Bazley's bounds for a two-electron quantum dot, with truncated Coulomb repulsion

Two electrons in ℝ² have H = ½(p₁² + p₂² + r₁² + r₂²) + V in oscillator units, with V = 8/(0.5 + r) at distance r. E is the lowest level with relative angular momentum 3 (a triplet) and an unexcited centre of mass.

Bounds are rounded outwards (lower ones down, upper ones up). Gaps and other percentages come from the printed numbers.

Write the state as f(r) times the free r³ exp(−r²/4). On f, H = 5 + K + V, and means ⟨…⟩ have the weight r⁷ exp(−r²/2). Here Krᵏ = k rᵏ − k(k + 6) rᵏ⁻², so Kr² = −16 + 2r² and Kr⁴ = −40r² + 4r⁴. ⟨Krᵏ⟩ = 0 and ⟨r⟩ = μ = (35/16)√(π/2) ≈ 2.741625 give ⟨r²⟩ = 8, ⟨r³⟩ = 9μ, ⟨r⁴⟩ = 80, ⟨r⁵⟩ = 99μ, ⟨r⁶⟩ = 960, ⟨r⁷⟩ = 1287μ, ⟨r⁸⟩ = 13440 and ⟨r⁹⟩ = 19305μ.

K has eigenfunctions f₀ = 1, f₁ = 1 − (1/8)r² and f₂ = 1 − (1/4)r² + (1/80)r⁴, at 0, 2 and 4, and ⟨f₁²⟩ = ⟨1 − (1/4)r² + (1/64)r⁴⟩ = 1 − 2 + 5/4 = 1/4 and ⟨f₂²⟩ = ⟨1 − (1/2)r² + (7/80)r⁴ − (1/160)r⁶ + (1/6400)r⁸⟩ = 1 − 4 + 7 − 6 + 21/10 = 1/10. If P projects on the first n, Schwarz's inequality gives Bazley's V ≥ P(PV⁻¹P)⁻¹P. K plus this smaller operator is an n × n matrix with all other levels untouched, so its levels are lower bounds. V⁻¹ = (0.5 + r)/8 needs
⟨f₀|0.5 + r|f₀⟩ = ⟨1/2 + r⟩ = 1/2 + μ
⟨f₀|0.5 + r|f₁⟩ = ⟨1/2 + r − (1/16)r² − (1/8)r³⟩ = 1/2 + μ − 1/2 − (9/8)μ = −(1/8)μ
⟨f₁|0.5 + r|f₁⟩ = ⟨1/2 + r − (1/8)r² − (1/4)r³ + (1/128)r⁴ + (1/64)r⁵⟩ = 1/8 + (19/64)μ
⟨f₀|0.5 + r|f₂⟩ = ⟨1/2 + r − (1/8)r² − (1/4)r³ + (1/160)r⁴ + (1/80)r⁵⟩ = −(1/80)μ
⟨f₁|0.5 + r|f₂⟩ = ⟨1/2 + r − (3/16)r² − (3/8)r³ + (7/320)r⁴ + (7/160)r⁵ − (1/1280)r⁶ − (1/640)r⁷⟩ = −(7/128)μ
⟨f₂|0.5 + r|f₂⟩ = ⟨1/2 + r − (1/4)r² − (1/2)r³ + (7/160)r⁴ + (7/80)r⁵ − (1/320)r⁶ − (1/160)r⁷ + (1/12800)r⁸ + (1/6400)r⁹⟩ = 1/20 + (173/1280)μ.
Normalized, V⁻¹ ≈ [[0.4052, −0.08568, −0.01355], [−0.08568, 0.4695, −0.1185], [−0.01355, −0.1185, 0.5257]], which is inverted before rounding.
n = 1 gives the level 8/(1/2 + μ) ≈ 2.468, but f₁ stays at 2, so only E − 5 ≥ 2.
For n = 2, inverting and adding K gives [[2.567, 0.468], [0.468, 4.216]], with lowest eigenvalue 3.3915 − √(0.8245² + 0.468²) ≈ 2.443 < 4, so E − 5 ≥ 2.443.
For n = 3, inverting and adding K gives [[2.5835, 0.5178, 0.1833], [0.5178, 4.3625, 0.5460], [0.1833, 0.5460, 6.0301]], with lowest eigenvalue 2.443 < 6, so E − 5 ≥ 2.443.

Rayleigh–Ritz in the same functions gives upper bounds. Here are the bounds on E − 5, with gaps relative to V's shift of this level, about 2.44.
n | lower | upper | gap
1 | 2.000 | 2.592 | 24%
2 | 2.4431 | 2.4445 | 0.057%
4 | 2.44357 | 2.44379 | 0.0090%
8 | 2.443699 | 2.443719 | 0.00082%
16 | 2.4437135 | 2.4437150 | 6.1×10⁻⁵%
32 | 2.443714699 | 2.443714780 | 3.3×10⁻⁶%
The last step divides the gap by (6.1×10⁻⁵)/(3.3×10⁻⁶) ≈ 18, and 92% of the rest is the lower bound's, measured from the middle of the final enclosure. Inner projections and Rayleigh–Ritz on 12 powers of r, odd ones included (70 ms), give 2.4437147730 ≤ E − 5 ≤ 2.4437147746. Altogether 7.4437147730 ≤ E ≤ 7.4437147746.